Testing the textbook uncertainty estimate for a quadratic-plus-quartic potential in four dimensions

(a) A particle in four dimensions has H = −∇² + V with V = r⁴ − r²/4 (ħ²/2m = 1). E₀ is its lowest energy with angular momentum ℓ = 2. The kinetic energy here is at least (49/4)⟨1/r⟩². Let C be the minimum over s > 0 of F = 49/(4s²) + V(s). Prove or refute the claim E₀ ≥ C.
(b) As in (a), with V = 4r⁴ − r²/4.

Bounds, including those on C, are rounded outwards (lower ones down, upper ones up). Gaps and percentages come from the rounded numbers as printed.

(a) Writing ψ = r²Yf(r), with Y a spherical harmonic, makes f a radial function in 8 dimensions, with ∇²f = f″ + 7f′/r and weight r⁷.

Jensen's inequality would settle it if V were convex in 1/r, but −r²/4 is concave in it. Here F = s⁴ − s²/4 + 49/(4s²), and
  s²(F − 19/2) = s⁶ − s⁴/4 − 19s²/2 + 49/4 = (s² − 2)²(s² + 3/2) + (9/4)(s² − 5/3)² ≥ 0
while F(4/3) = 256/81 − 4/9 + 441/64 = 49801/5184 < 9.607. So C is at most that, and at least 19/2 = 9.5.

For real W(r), integrating ‖f′ + Wf‖² by parts gives H = A†A + U, with A = d/dr + W and U = V + div W − W², where div W = W′ + 7W/r (it is enough to treat f that vanish near r = 0). As A†A ≥ 0, E₀ ≥ inf U, and a number lies under U if the difference can be written with no negative term. With W = ar, U = r⁴ − (a² + 1/4)r² + 8a, and inf U is largest near a = 1.96. For W = 2r,
  div W = 16 and W² = 4r²
  U = r⁴ − 17r²/4 + 16
  U − 735/64 = r⁴ − 17r²/4 + 289/64 = (r² − 17/8)² ≥ 0
so E₀ ≥ 735/64 > 11.484. That exceeds C, so the claim is true here.

Upper bound. The mean energy of any trial state is at least E₀. The state f = e^(−ar²/2) has ⟨rⁿ⁺²⟩/⟨rⁿ⟩ = (n + 8)/(2a), and kinetic energy 4a. So ⟨H⟩ = 4a + 20/a² − 1/a, which has a minimum near a = 2.12, and a = 2 gives E₀ ≤ 8 + 5 − 1/2 = 25/2 = 12.5.

A more flexible state does better. Take f = (1 + 2r²/3)φ with φ = e^(−4r²/3), so that f′/φ = −16r³/9 − 4r/3. Averaging over the normalized φ², ⟨rⁿ⁺²⟩/⟨rⁿ⟩ = 3(n + 8)/16, so ⟨r²⟩ = 3/2, ⟨r⁴⟩ = 45/16, ⟨r⁶⟩ = 405/64 and ⟨r⁸⟩ = 8505/512. Then
  norm = ⟨4r⁴/9 + 4r²/3 + 1⟩ = 5/4 + 2 + 1 = 17/4
  kinetic = ⟨256r⁶/81 + 128r⁴/27 + 16r²/9⟩ = 20 + 40/3 + 8/3 = 36
  potential = ⟨4r⁸/9 + 11r⁶/9 + 2r⁴/3 − r²/4⟩ = 945/128 + 495/64 + 15/8 − 3/8 = 2127/128
and E₀ ≤ (36 + 2127/128)/(17/4) = 6735/544 < 12.381.

So 11.484 ≤ E₀ ≤ 12.381, a gap of 7.2% of the height above the bottom of the well (12.4). Numerically (uncertified) E₀ ≈ 12.3677. On the same scale the lower bound misses it by 7.1%, and the upper bounds 12.500 and 12.381 by 1.1% and 0.11%. C ≈ 9.5802 lies below the numerical E₀ by 22% of that scale.

(b) Jensen's inequality would settle it if V were convex in 1/r, but −r²/4 is concave in it. Here F = 4s⁴ − s²/4 + 49/(4s²), and
  s²(F − 140/9) = 4s⁶ − s⁴/4 − 140s²/9 + 49/4 = (s² − 7/6)²(4s² + 9) + s⁴/12 ≥ 0
while F(9/8) = 6561/1024 − 81/256 + 784/81 < 15.77. So C is at most that, and at least 140/9 > 15.55.

With W = ar, U = 4r⁴ − (a² + 1/4)r² + 8a, and inf U is largest near a = 3.15. For W = 3r,
  div W = 24 and W² = 9r²
  U = 4r⁴ − 37r²/4 + 24
  U − 149/8 = 4r⁴ − 37r²/4 + 43/8 = 4(r² − 37/32)² + 7/256 ≥ 0
so E₀ ≥ 149/8 > 18.62. That exceeds C, so the claim is true here.

Upper bound. The state f = e^(−ar²/2) has ⟨rⁿ⁺²⟩/⟨rⁿ⟩ = (n + 8)/(2a), and kinetic energy 4a. So ⟨H⟩ = 4a + 80/a² − 1/a, which has a minimum near a = 3.40, and a = 7/2 gives E₀ ≤ 14 + 320/49 − 2/7 = 992/49 < 20.25.

A more flexible state does better. Take f = (1 + 7r²/4)φ with φ = e^(−9r²/4), so that f′/φ = −63r³/8 − r. Averaging over the normalized φ², ⟨rⁿ⁺²⟩/⟨rⁿ⟩ = (n + 8)/9, so ⟨r²⟩ = 8/9, ⟨r⁴⟩ = 80/81, ⟨r⁶⟩ = 320/243 and ⟨r⁸⟩ = 4480/2187. Then
  norm = ⟨49r⁴/16 + 7r²/2 + 1⟩ = 245/81 + 28/9 + 1 = 578/81
  kinetic = ⟨3969r⁶/64 + 63r⁴/4 + r²⟩ = 245/3 + 140/9 + 8/9 = 883/9
  potential = ⟨49r⁸/4 + 847r⁶/64 + 25r⁴/8 − r²/4⟩ = 54880/2187 + 4235/243 + 250/81 − 2/9 = 99259/2187
and E₀ ≤ (883/9 + 99259/2187)/(578/81) = 156914/7803 < 20.11.

So 18.62 ≤ E₀ ≤ 20.11, a gap of 7.4% of the height above the bottom of the well (20.1). Numerically (uncertified) E₀ ≈ 20.089. On the same scale the lower bound misses it by 7.3%, and the upper bounds 20.25 and 20.11 by 0.80% and 0.10%. C ≈ 15.653 lies below the numerical E₀ by 22% of that scale.